The mixture A₅B₄ in a two-dimensional trap, with Coulomb forces

Five bosons A of mass 3 and four bosons B of mass 4 move in ℝ², each with p²/2m + ½mx² (ħ = ω = 1). A pair at distance r has V = 0.9/r for AA, V = 0.3/r for AB and V = 0.1/r for BB. E is the ground-state energy.

Bounds, including those on the pairs' levels, are rounded outwards (lower ones down, upper ones up). The gap and its percentage come from the printed numbers.

The total mass is 15 + 16 = 31. Post's identity makes H − 1 a sum of pair terms ½wp² + ½kr² + V, with k = mm′/31 and w = (m + m′)²/(31mm′). Bazley's projection certifies their levels.
pair | number | k | w | √(wk) | first order | level ≥
AA | 10 | 9/31 | 4/31 | 0.1935 | 0.1935 + 1.9537 | 1.0915
AB | 20 | 12/31 | 49/372 | 0.2258 | 0.2258 + 0.6962 | 0.6787
BB | 6 | 16/31 | 4/31 | 0.2581 | 0.2581 + 0.2507 | 0.4664
So E ≥ 1 + 10 × 1.0915 + 20 × 0.6787 + 6 × 0.4664 = 28.2874.

The internal kinetic energy of A₅ and B₄ can be reshared, since any normalized mix of pᵢ − P/N, pⱼ − P′/N′ and two species' relative momentum is conjugate to r, with P and P′ their total momenta. A share s from N bosons of total mass M gives like pairs w = 4s/M, and n unlike pairs √w = Σ√(s(N − 1)²/Mn) + √((M + M′)²/31MM′n). A gives 0.51 (was 15/31) to AA and 0.49 (was 16/31) to AB; B gives 0.49 (was 15/31) to AB and 0.51 (was 16/31) to BB (0.38 s to optimize).
pair | w, rounded down | √(wk) | first order | level ≥
AA | 0.51 × 4/15 ≥ 0.13600 | 0.1987 | 0.1987 + 1.9282 | 1.0958
AB | [√(0.49 × 4/75) + √(0.49 × 9/320) + √(31/4800)]² ≥ 0.12917 | 0.2236 | 0.2236 + 0.6996 | 0.6769
BB | 0.51 × 1/4 ≥ 0.12750 | 0.2565 | 0.2565 + 0.2514 | 0.4652
Now E ≥ 1 + 10 × 1.0958 + 20 × 0.6769 + 6 × 0.4652 = 28.2872.

From above take exp(−½Σar²), with a = −0.03 for AA, 0.22 for AB and 0.37 for BB. A pair has ⟨r²⟩ = R and ⟨1/r⟩ = √(π/R), where R is its resistance in a network of conductances a. Modes within A have stiffness −5 × 0.03 + 4 × 0.22 = 0.73 and within B have stiffness 5 × 0.22 + 4 × 0.37 = 2.58. Energies are rounded up.
pair | R | (1/2)a(1/m + 1/m′) | (1/2)kR | ⟨V⟩ | all such pairs
AA | 2/0.73 ≈ 2.740 | −0.0100 | 0.3978 | 0.9638 | 13.5160
AB | (4/5)/0.73 + (3/4)/2.58 + 1/4.400 ≈ 1.614 | 0.0642 | 0.3124 | 0.4186 | 15.9040
BB | 2/2.58 ≈ 0.7752 | 0.0925 | 0.2001 | 0.2014 | 2.9640
With the centre of mass, E ≤ 33.3840.

So 28.2874 ≤ E ≤ 33.3840. The gap 5.0966 is 27% of the trial state's Σ|⟨V⟩| = 19.2, and resharing left a wider one, 5.0968, with its rounded shares and levels. Gaussians of the unrounded widths overshoot the reshared levels by totals of 2.9062 for AA, 1.8824 for AB and 0.1112 for BB, leaving 0.1970 for the trial state's extra kinetic energy and rounding.

Scaling every V gives:
V for AB | A's share to AB | Post | reshared | upper
0.06/r | 0.54 | 14.566 | 14.571 | 15.242
1.2/r | 0.51 | 59.782 | 59.781 | 78.351